Young-diagram inequalities for the SU(3) J₁–J₂–J₃ chain

For each n ∈ ℤ, the site aₙ has three states (colours), P swaps two sites, and

H = Σₙ [4 P(aₙ, aₙ₊₁) − 2 P(aₙ, aₙ₊₂) + 3 P(aₙ, aₙ₊₃)].

Bound the ground-state energy per site, e, in exact rationals.

Bounds and percentage ranges are rounded outwards (lower ends down, upper ends up), but values after ≈ are rounded to the nearest. The gap and percentages come from the printed bounds.

Averaged over n, let x = ⟨P(aₙ, aₙ₊₁)⟩, y = ⟨P(aₙ, aₙ₊₂)⟩ and z = ⟨P(aₙ, aₙ₊₃)⟩, so that e = 4x − 2y + 3z. A block here is two groups of sites, with one coupling inside each and one between them. The sum P(A) of all swaps in a group equals Σ(column − row) over the boxes of its Young diagram, which has at most three rows and is written by row lengths. The swaps across are P(A; B) = P(A ∪ B) − P(A) − P(B), and α⊗β → γ gives the diagrams of A, B and A ∪ B. A block's lowest level is a linear inequality on the means, and a linear program combines these.

Single bonds give x ≥ −1, y ≤ 1 and z ≥ −1, so e ≥ −4 − 2 − 3 = −9.

Blocks of three sites:
- 2P(a₁, a₃; a₂) − P(a₁, a₃) is least for [11]⊗[1] → [111], at 2(−3 + 1) − (−1) = −3, tied with [2]⊗[1] → [21], so 4x − y ≥ −3 (the last optimum had −5).
- 2P(a₂, a₄; a₁) − P(a₂, a₄) is least for [11]⊗[1] → [111], at 2(−3 + 1) − (−1) = −3, tied with [2]⊗[1] → [21], so 2x − y + 2z ≥ −3 (was −5).
Then e = (1/4)(4x − y) + (3/2)(2x − y + 2z) − (1/4)y ≥ −3/4 − 9/2 − 1/4 = −11/2 = −5.5. An optimal point is x = −1/2, y = 1, z = −1/2. Such blocks of four, five or six gain nothing in x, y and z alone.

Bring in the uncoupled p = ⟨P(aₙ, aₙ₊₄)⟩, which must cancel in the end:
- 3P(a₁, a₃, a₅; a₂, a₄) − P(a₁, a₃, a₅) is least for [21]⊗[2] → [221], at 3(−2 − 0 − 1) − 0 = −9, tied with [3]⊗[11] → [311] and [3]⊗[2] → [32], so 12x − 2y + 6z − p ≥ −9.
- −2P(a₁, a₅; a₃) + P(a₁, a₅) is least for [11]⊗[1] → [21], at −2(0 + 1) + (−1) = −3, tied with [2]⊗[1] → [3], so −4y + p ≥ −3.
Then e = (2x − y + 2z) + (1/6)(12x − 2y + 6z − p) + (1/6)(−4y + p) ≥ −3 − 3/2 − 1/2 = −5. An optimal point is x = 0, y = 1, z = −1, p = 1.

Bring in the uncoupled q = ⟨P(aₙ, aₙ₊₆)⟩, which must cancel in the end:
- 4P(a₁, a₃, a₅, a₇; a₄) − P(a₁, a₃, a₅, a₇) is least for [31]⊗[1] → [311], at 4(0 − 2) − 2 = −10, tied with [4]⊗[1] → [41], so 8x − 3y + 8z − 2p − q ≥ −10.
- P(a₁, a₅; a₂, a₄) is least for [11]⊗[2] → [211], at −2 + 1 − 1 = −2, tied with [2]⊗[11] → [211] and [2]⊗[2] → [22], so x + z ≥ −1.
- −2P(a₁, a₇; a₃) + P(a₁, a₇) is least for [11]⊗[1] → [21], at −2(0 + 1) + (−1) = −3, tied with [2]⊗[1] → [3], so −2y − 2p + q ≥ −3.
Then e = (1/6)(12x − 2y + 6z − p) + (1/21)(8x − 3y + 8z − 2p − q) + (34/21)(x + z) + (5/14)(−4y + p) + (1/21)(−2y − 2p + q) ≥ −3/2 − 10/21 − 34/21 − 15/14 − 1/7 = −101/21 ≈ −4.8095. An optimal point is x = −4/21, y = 17/21, z = −17/21, p = 5/21, q = −19/21.

All two-group blocks of up to six among seven consecutive sites, with 6 unknowns, give e ≥ −299/63 ≈ −4.7460 from 6 inequalities, a separate certificate that is not printed. The uncoupled p and q were picked with hindsight, by trying subsets of the means in this program's certificate.

From above, take products of antisymmetrized blocks. A swap is −1 inside one, and between blocks its mean is the chance of equal colours. Periods of 1, 2, 3 and 4 sites were searched.
- Single sites, repeated every two sites: give colour 1 to a₁ and colour 2 to a₂. Then x = 0, y = 1 and z = 0, so e ≤ −2.
- Pairs: nothing lower was found.
- Up to three sites: nothing lower was found.

Numerically, weighted clusters of 9 sites certify e ≥ −4.004 (6 s), and a matrix-product state of bond dimension 32 certifies e ≤ −3.334 (1 s). The gap between the rational bounds −299/63 (from all two-group blocks) and −2 is 2.746, about 55% of the best upper bound's depth below the infinite-temperature energy of 5/3. By the numerical bounds, the rational lower bound's own error is 27 to 52% of that gap.

The matrix-product state has x = −0.275, y = 0.969, z = −0.099, p = 0.897 and q = 0.823 (uncertified). Its excess over −101/21, which includes its own error, is the sum of each inequality's slack times its multiplier:

inequality | slack | multiplier | product
12x − 2y + 6z − p ≥ −9 | 2.271 | 1/6 | 0.379
8x − 3y + 8z − 2p − q ≥ −10 | 1.484 | 1/21 | 0.071
x + z ≥ −1 | 0.626 | 34/21 | 1.014
−4y + p ≥ −3 | 0.021 | 5/14 | 0.008
−2y − 2p + q ≥ −3 | 0.091 | 1/21 | 0.004

These products, from the rounded means, add up to 1.476.

With coupling J on the z bonds, e = 4x − 2y + Jz. Leaving out the uncoupled pairs, the inequalities above give:

J | optimal x, y, z | e ≥
0 to 4 | −1/2, 1, −1/2 | −4 − (1/2)J
4 to 16 | 0, 1, −1 | −2 − J